9 repelling beads joined by 11 springs

Classical beads a to i move in three dimensions. Each of the springs ab, bc, cd, ce, de, df, di, ef, ei, fg, gh has the energy r²/2, and each of the 36 pairs of beads adds 1/r, r being their distance. Springs can cross. Enclose the lowest energy E₀.

Bounds are rounded outwards (lower ones down, upper ones up), the best c down, and energies in other dimensions up. Gaps come from the printed bounds.

For any w > 0, 1/r ≥ m(w) − wr²/2 with m = (3/2)w^(1/3), and equality at w = 1/r³. Giving each pair a weight w leaves Σ m(w) plus a quadratic form in the positions, with the matrix Ω = L − L(w), where L is the springs' graph Laplacian and L(w) that of the weights. So Ω ⪰ 0 proves E₀ ≥ Σ m(w).

Equal weights. The degrees are 1, 2, 3, 4, 4, 3, 2, 1, 2, and det(λ − L) = λ(λ − 2)²(λ − 3)(λ − 5)(λ² − 4λ + 1)(λ² − 6λ + 3). Its lowest nonzero root, 0.26795, must cover the eigenvalue 9w of L(w), so w = 0.02977 (rounded down) and E₀ ≥ 16.73.

Paths. There are 11, 9, 8, 5, 2, 1 pairs at graph distances D = 1, 2, 3, 4, 5, 6. Try w = c/D³. By Cauchy–Schwarz a pair's r² is at most D times the sum of r² along a shortest path, so it loads each spring there by c/D², shared equally among such paths. The loads, divided by c, are
bc fg: 1 + 3/4 + 4/9 + 3/16 + 2/25 + 1/36 = 2.4897
cd ce df ef: 1 + 2/4 + (5/2)/9 + 2/16 + 1/25 + (1/2)/36 = 1.9567
ab gh: 1 + 1/4 + 2/9 + 2/16 + 1/25 + 1/36 = 1.665
di ei: 1 + 1/4 + 1/9 + 1/16 = 1.4236
de: 1
Loads up to 1 keep Ω ⪰ 0, so c ≈ 0.4017. The unrounded c gives m ≈ 1.1067, 0.5534, 0.3689, 0.2767, 0.2213, 0.1845 and E₀ ≥ 22.11. Testing Ω directly allows c = 0.4869, for 23.58.

Free weights. E is convex in the Gram matrix of the beads, so its minimum in 8 dimensions is easy to find, and its unrounded distances give the best w, here rounded down.
pairs | D | r | w | m
ab gh | 1 | 1.164 | 0.634 | 1.2886
bc fg | 1 | 1.424 | 0.346 | 1.0531
cd ce df ef | 1 | 1.292 | 0.463 | 1.1604
de | 1 | 0.852 | 1.61 | 1.7581
di ei | 1 | 1.129 | 0.695 | 1.3287
ac fh | 2 | 2.588 | 0.0576 | 0.5793
bd be dg eg | 2 | 2.678 | 0.052 | 0.5599
cf | 2 | 2.293 | 0.0829 | 0.6540
ci fi | 2 | 1.859 | 0.155 | 0.8058
ad ae dh eh | 3 | 3.831 | 0.0177 | 0.3909
bf cg | 3 | 3.676 | 0.0201 | 0.4078
bi gi | 3 | 3.139 | 0.0323 | 0.4777
af ch | 4 | 4.825 | 0.00889 | 0.3107
ai hi | 4 | 4.250 | 0.013 | 0.3527
bg | 4 | 5.009 | 0.00795 | 0.2994
ag bh | 5 | 6.132 | 0.00433 | 0.2445
ah | 6 | 7.235 | 0.00264 | 0.2073
Ω has the diagonal 0.244, 0.851, 1.404, 0.63, 0.63, 1.404, 0.851, 0.244, 0.209, and exact elimination finds only the positive pivots 0.244, 0.303, 0.325, 0.131, 0.04, 0.190, 0.09, 0.0007. So E₀ ≥ 25.061. Weights of 14 digits (<0.01 s) give 25.076886, and with the best of 150 descents in 3D,
25.076886 ≤ E₀ ≤ 25.076887.

Relative to the upper bound, the gap is 33% with equal weights, 12% with paths, 6.0% with the best c and under 0.0001% with free weights. The relaxed optimum spans 3 dimensions (numerically), with Σx² = 41.3, 4.04, 0.363 along its principal axes. The best energies found in 1D (27.1501) and in 2D (25.4013) obey the same bound.